Energy bounds for the spin-1 Heisenberg chain with bonds from the substitution A → AB, B → AABA

An infinite chain has spins Sₙ of length 1 (ħ = 1). A bond of type A adds 0.5 Sₙ·Sₙ₊₁ to H, and one of type B adds Sₙ·Sₙ₊₁. The letters are those of the infinite word that A → AB, B → AABA generates. Bound the ground-state energy per site, e.

Bounds are rounded outwards (lower ones down, upper ones up). Gaps come from the printed bounds.

The word begins ABAABAABABAABAABABAABAAB. The letter counts transform by [[1, 3], [1, 1]], with leading eigenvalue 1 + √3, so A and B have frequencies (3 − √3)/2 and (−1 + √3)/2. Counting longer words in the substituted ones gives theirs likewise. Share each term equally among the windows of three spins that hold it. H is the sum of the windows' operators, so e is at least the mean of their lowest levels.

bonds | frequency | operator | lowest level
AA | 2 − √3 | 0.25 S₁·S₂ + 0.25 S₂·S₃ | −0.75
AB | (−1 + √3)/2 | 0.25 S₁·S₂ + 0.5 S₂·S₃ | −(2 + √7)/4 ≈ −1.1614
BA | (−1 + √3)/2 | 0.5 S₁·S₂ + 0.25 S₂·S₃ | −(2 + √7)/4 ≈ −1.1614

So e ≥ −1.0512.

On four spins equal shares give −1.0794. Shares may depend on the word, if they still add up along the chain. These optimized and rounded ones do better:

bonds | frequency | operator | lowest level
AAB | 2 − √3 | 0.5 S₂·S₃ + 0.5 S₃·S₄ | −1.5
ABA | (−1 + √3)/2 | 0 | 0
BAA | 2 − √3 | 0.5 S₁·S₂ + 0.5 S₂·S₃ | −1.5
BAB | (−5 + 3√3)/2 | 0.5 S₁·S₂ + 0.5 S₂·S₃ + 0.5 S₃·S₄ | −(2 + √7)/2 ≈ −2.3229

So e ≥ −1.0317.

On five spins equal shares give −1.0213. These optimized and rounded ones do better:

bonds | frequency | operator | lowest level
AABA | 2 − √3 | 0.05 S₁·S₂ + 0.15 S₂·S₃ + 0.25 S₃·S₄ + 0.1 S₄·S₅ | −0.7959
ABAA | 2 − √3 | 0.1 S₁·S₂ + 0.25 S₂·S₃ + 0.15 S₃·S₄ + 0.05 S₄·S₅ | −0.7959
ABAB | (−5 + 3√3)/2 | 0.1 S₁·S₂ + 0.35 S₂·S₃ + 0.15 S₃·S₄ + 0.15 S₄·S₅ | −1.1199
BAAB | 2 − √3 | 0.25 S₁·S₂ + 0.2 S₂·S₃ + 0.2 S₃·S₄ + 0.25 S₄·S₅ | −1.3285
BABA | (−5 + 3√3)/2 | 0.15 S₁·S₂ + 0.15 S₂·S₃ + 0.35 S₃·S₄ + 0.1 S₄·S₅ | −1.1199

So e ≥ −1.0022.

From above, cut the chain into blocks in symmetrized ground states, so that cut bonds average to zero. For example, open blocks have ground energies −1.000 for A, −2.000 for B, −3.229 for AAB, −3.000 for ABA and −4.175 for BAB. Optimized cuts give e ≤ −0.731 for blocks of up to 2 spins, −0.883 for 4, −0.909 for 6, −0.927 for 8 and −0.932 for 10. With up to six, the main blocks are BAABA (51% of the spins), ABAAB (29%) and BAB (20%). After 7 substitutions A and B become blocks of 896 and 1552 spins that tile the chain with the frequencies of A and B. On them, matrix-product states of bond dimension 16 have energies of at most −873.26 and −1514.36, so the mean energy over the mean length gives e ≤ −0.975.

In the optimized lower bounds below, each window may pass to the next any operator on their common spins, which can beat the shares printed above. A gap is the distance to −0.975, as a fraction of |e| ≈ 0.975.

spins | words | equal shares | gap | optimized | gap | time
3 | 3 | −1.0512 | 7.8% | −1.0512 | 7.8% | 0.1 s
4 | 4 | −1.0794 | 11% | −1.0317 | 5.8% | 0.3 s
5 | 5 | −1.0213 | 4.7% | −1.001 | 2.7% | 0.7 s
6 | 6 | −1.031 | 5.7% | −0.996 | 2.2% | 3 s

Hence −0.996 ≤ e ≤ −0.975. The lower bound comes from the optimized windows of six spins in this table, by a separate certificate that is not printed.